Anticommutation bounds for Ising bonds with mixed axes in a field on a wheel of 10 with spokes to alternate sites

With Pauli matrices X, Y, Z on 11 sites, H is the sum of
3XᵢXⱼ on i–j = 1–2, 1–10, 2–3, 3–4, 4–5, 5–6, 6–7, 7–8, 8–9, 9–10
ZᵢZⱼ on i–j = 1–11, 3–11, 5–11, 7–11, 9–11
−2Zᵢ on every site
Bound its lowest eigenvalue E₀.

Bounds, including those on the stars' eigenvalues, are rounded outwards (lower ones down, upper ones up). Percentages come from the printed bounds.

The 26 terms alone give E₀ ≥ −10×3 − 5×1 − 11×2 = −57. If strings P anticommute in pairs, (Σ cP)² = Σ c². Split H into such groups, and add up their minima:
  3X₁X₂ − 2Z₂ ≥ −√13
  3X₁X₁₀ − 2Z₁ ≥ −√13
  3X₂X₃ − 2Z₃ ≥ −√13
  3X₃X₄ − 2Z₄ ≥ −√13
  3X₄X₅ − 2Z₅ ≥ −√13
  3X₅X₆ − 2Z₆ ≥ −√13
  3X₆X₇ − 2Z₇ ≥ −√13
  3X₇X₈ − 2Z₈ ≥ −√13
  3X₈X₉ − 2Z₉ ≥ −√13
  3X₉X₁₀ − 2Z₁₀ ≥ −√13
  the 6 terms left, one by one, ≥ −7
So E₀ ≥ −10×√13 − 5×1 − 2 ≥ −43.056.

Halving some terms between two groups does better:
  1.5X₁X₂ + Z₁Z₁₁ ≥ −√3.25
  1.5X₁X₂ − 2Z₂ ≥ −2.5
  3X₁X₁₀ − 2Z₁ ≥ −√13
  3X₂X₃ − 2Z₃ ≥ −√13
  1.5X₃X₄ + Z₃Z₁₁ ≥ −√3.25
  1.5X₃X₄ − 2Z₄ ≥ −2.5
  3X₄X₅ − 2Z₅ ≥ −√13
  1.5X₅X₆ + Z₅Z₁₁ ≥ −√3.25
  1.5X₅X₆ − 2Z₆ ≥ −2.5
  3X₆X₇ − 2Z₇ ≥ −√13
  1.5X₇X₈ + Z₇Z₁₁ ≥ −√3.25
  1.5X₇X₈ − 2Z₈ ≥ −2.5
  3X₈X₉ − 2Z₉ ≥ −√13
  1.5X₉X₁₀ + Z₉Z₁₁ ≥ −√3.25
  1.5X₉X₁₀ − 2Z₁₀ ≥ −2.5
  −2Z₁₁ ≥ −2
So E₀ ≥ −5×√3.25 − 5×2.5 − 5×√13 − 2 ≥ −41.542.

Or split H into stars, each with the field on a site and half of each of its bonds. Their lowest eigenvalues are at least −3.906 for {1,3,5,7,9}, −3.606 for {2,4,6,8,10} and −4.5 for {11}, so E₀ ≥ −42.06.

From above, take a stabilizer state with Z₁₁ = +1 and X₁X₂ = X₁X₁₀ = X₂X₃ = X₃X₄ = X₄X₅ = X₅X₆ = X₆X₇ = X₇X₈ = X₈X₉ = −1. Then X₉X₁₀ = X₁X₂·X₁X₁₀·X₂X₃·X₃X₄·X₄X₅·X₅X₆·X₆X₇·X₇X₈·X₈X₉ = −1. The other 15 terms average 0, as each anticommutes with one of these (Z₁Z₁₁ with X₁X₂, Z₃Z₁₁ with X₂X₃, Z₅Z₁₁ with X₄X₅, Z₇Z₁₁ with X₆X₇, Z₉Z₁₁ with X₈X₉, Z₁ with X₁X₂, Z₂ with X₁X₂, Z₃ with X₂X₃, …). So E₀ ≤ −10×3 − 2 = −32.

A Lanczos vector on 2048 states certifies E₀ ≤ −34.08397. Relative to that upper bound, the groups are 22% off, the stars 23% and the stabilizer state 6.1%. A moment bound minimizes ⟨H⟩ requiring only ⟨O†O⟩ ≥ 0, for O in the span of 1 and:
  the 33 single Paulis (26 moments after symmetry): E₀ ≥ −38.783, 14% off
  the 26 terms, knowing only which anticommute (Lovász): E₀ ≥ −41.052, 20% off
  the terms, with their true products (38 moments): E₀ ≥ −37.052, 8.7% off
  + all strings on a site or bond (206 moments, 0.3 s): E₀ ≥ −34.119, 0.10% off
  + products of touching terms (283 moments, 0.4 s): E₀ ≥ −34.098, 0.041% off
  + products of any two terms (941 moments, 15 s): E₀ ≥ −34.0845, 0.0016% off

Uncertified means of each type of term:
term | Lovász | last relaxation | a ground state
XX | −0.768 | −0.930 | −0.930
ZZ | −0.640 | 0.184 | 0.184
Z | 0.673 | 0.323 | 0.323